Lehmann's bounds on two ¹Σ⁺ levels of LiHeH₂⁵⁺ (line, R = 1.25 bohr)

Two electrons move in the continuum around fixed nuclei: H(1), Li, He and H(2) lie on a line in that order, with spacing R, where R = 1.25. In atomic units Ĥ = h₁ + h₂ + 1/r₁₂, with h = −∇²/2 − 1/r_H(1) − 3/r_Li − 2/r_He − 1/r_H(2). Energies omit the nuclear repulsion, 2/1.25 + 3/1.25 + 6/1.25 + 2/2.5 + 3/2.5 + 1/3.75 ≈ 11.067. The point group is C∞v, of whose rotations about the z axis only multiples of 45° are used to sort the states. In the sector ¹Σ⁺ (totally symmetric), the levels are E₀ ≤ E₁ ≤ …, with each multiplet counted once. Enclose the lowest few together.

Energy bounds are rounded outwards (lower ones and ρ down, upper ones up), and certified gaps are rounded up. The height above E₀ and its percentage come from the printed bounds.

The states of h below −1.12 are counted by the eigenvalues above 1 of its Birman–Schwinger kernel. Expanding that in 2024 Sturmians, with a bound on the rest, shows that eigenvalue number 31 is at most 0.981, so there are only 30: 10×σ + 6×π + 3×δ + φ. Gaussian orbitals |i⟩ approximate those, and 4×σ + 2×π more allow for correlation. Bounds on their residuals prove h ≥ Σ eᵢ|i⟩⟨i| − 1.12(1 − P), where P projects on all 38. These are the main ones used below, with their radius about the centre of charge, their mean inverse distance from each kind of centre (which shows where they sit) and their e:

orbital | √⟨r²⟩ | ⟨1/r_H(1)⟩ | ⟨1/r_Li⟩ | ⟨1/r_He⟩ | ⟨1/r_H(2)⟩ | e
1σ | 0.754 | 0.77 | 2.91 | 0.90 | 0.42 | −7.359
2σ | 1.04 | 0.47 | 1.01 | 2.11 | 0.77 | −5.253
3σ | 1.80 | 1.27 | 0.93 | 0.57 | 0.46 | −3.455
4σ | 2.0 | 0.44 | 0.74 | 0.78 | 1.14 | −2.940
5σ | 1.9 | 0.55 | 0.63 | 0.82 | 0.48 | −2.634
6σ | 3.0 | 0.56 | 0.54 | 0.43 | 0.40 | −1.794

Without repulsion a configuration has its bare energy, the sum of its e. A state with an electron outside P is only known to lie above −7.359 − 1.12 = −8.479, a ceiling on every bound from these orbitals. Bazley's projection restores part of the repulsion: by Cauchy–Schwarz, 1/r₁₂ is at least the operator that is (Q r₁₂ Q)⁻¹ on a set Q of configurations and 0 elsewhere, so that replacement lowers every level.

Alone in Q, a configuration is lifted by 1/⟨r₁₂⟩, which is less than its true ⟨1/r₁₂⟩, while the others stay at their bare energies. The lowest few are:

sector | configuration | bare | ⟨r₁₂⟩ | bare + 1/⟨r₁₂⟩ | ⟨1/r₁₂⟩
¹Σ⁺ | (1σ)² | −7.359 − 7.359 = −14.718 | 0.7632 | −13.41 | 1.81
¹Σ⁺ | 1σ 2σ | −7.359 − 5.253 = −12.612 | 1.267 | −11.82 | 1.07
¹Σ⁺ | 1σ 3σ | −7.359 − 3.455 = −10.814 | 1.528 | −10.16 | 0.910
¹Σ⁺ | (2σ)² | −5.253 − 5.253 = −10.506 | 1.089 | −9.59 | 1.31
¹Σ⁺ | 1σ 4σ | −7.359 − 2.940 = −10.299 | 2.134 | −9.83 | 0.685
¹Σ⁺ | 1σ 5σ | −7.359 − 2.634 = −9.993 | 1.942 | −9.48 | 0.637
¹Σ⁺ | 1σ 6σ | −7.359 − 1.794 = −9.153 | 2.688 | −8.78 | 0.546

That projection supplies a ρ ≤ Eₙ. Take the lowest n Ritz functions ψ of K correlated Gaussians, with upper bounds λ and residuals r = (Ĥ − λ)ψ. If their matrix of (Ĥ − x)(Ĥ − ρ) has k negative eigenvalues, then at least k levels lie between x and ρ, so Eₙ₋ₖ > x. That is Lehmann's bound. Even with half its kinetic energy, h is certified to stay above −13.2. So with T the electrons' kinetic energy and any s > 0, Ĥ + c ≥ (T + s)/2 for c = 26.4 + s/2. Dividing the product by Ĥ + c gives a weighted bound, in which (ρ + c)μ takes the place of ‖r‖² when x is near λ, for a certified μ ≥ 2⟨r|(T + s)⁻¹|r⟩. For comparison, "one by one" estimates the gap from applying that to single functions from the top down, each taking as its ρ the better of the result for the level above and Bazley's bound on it.

¹Σ⁺ has 14·15/2 (σ⊗σ) + 8·9/2 (π⊗π) + 3·4/2 (δ⊗δ) + 1·2/2 (φ⊗φ) = 148 configurations. With Q made from the lowest orbitals:

orbitals | size of Q | E₀ ≥ | E₁ ≥ | E₂ ≥
1 | 1 | −13.408 | −12.612 | −10.814
2 | 3 | −13.377 | −11.760 | −10.814
3 | 6 | −13.352 | −11.756 | −10.299
5 | 7 | −13.346 | −11.756 | −10.299
7 | 16 | −13.324 | −11.717 | −10.119
13 | 22 | −13.320 | −11.714 | −10.117
18 | 47 | −13.306 | −11.702 | −10.088
30 | 83 | −13.302 | −11.697 | −10.081
33 | 119 | −13.250 | −11.659 | −10.058
38 | 148 | −13.209 | −11.647 | −10.040

Take n = 2, ρ = −10.04, s = 5 and c = 28.9. In brackets is each Ritz value's gap to its weighted lower bound, with both rounded outwards:

K | λ₀ | λ₁ | seconds
8 | −13.006 (0.940) | −11.432 (2.345) | 0.3
16 | −13.064 (0.338) | −11.522 (0.946) | 0.6
32 | −13.084 (0.068) | −11.556 (0.225) | 1.4
64 | −13.088 (0.011) | −11.564 (0.040) | 3.6
128 | −13.0888 (0.0014) | −11.5656 (0.0049) | 11
256 | −13.08896 (0.00012) | −11.56580 (0.00051) | 42

At K = 256, the certified gaps compare with the estimates from the matrix's diagonal alone:

level | ‖r‖²/(ρ − λ) | unweighted gap | μ(ρ + c)/(ρ − λ) | weighted gap | one by one
E₀ | 0.667/3.04896 ≈ 0.22 | 0.22 | 1.88×10⁻⁵·18.86/3.04896 ≈ 0.00012 | 0.00012 | 0.00021
E₁ | 0.832/1.52580 ≈ 0.55 | 0.55 | 4.05×10⁻⁵·18.86/1.52580 ≈ 0.00050 | 0.00051 | 0.00050

level | leading configurations (uncertified) | best enclosure | height above E₀
E₀ | (1σ)² 94% | [−13.08908, −13.08896] | —
E₁ | 1σ 2σ 92% | [−11.56631, −11.56580] | [1.52265, 1.52328] (±0.021%)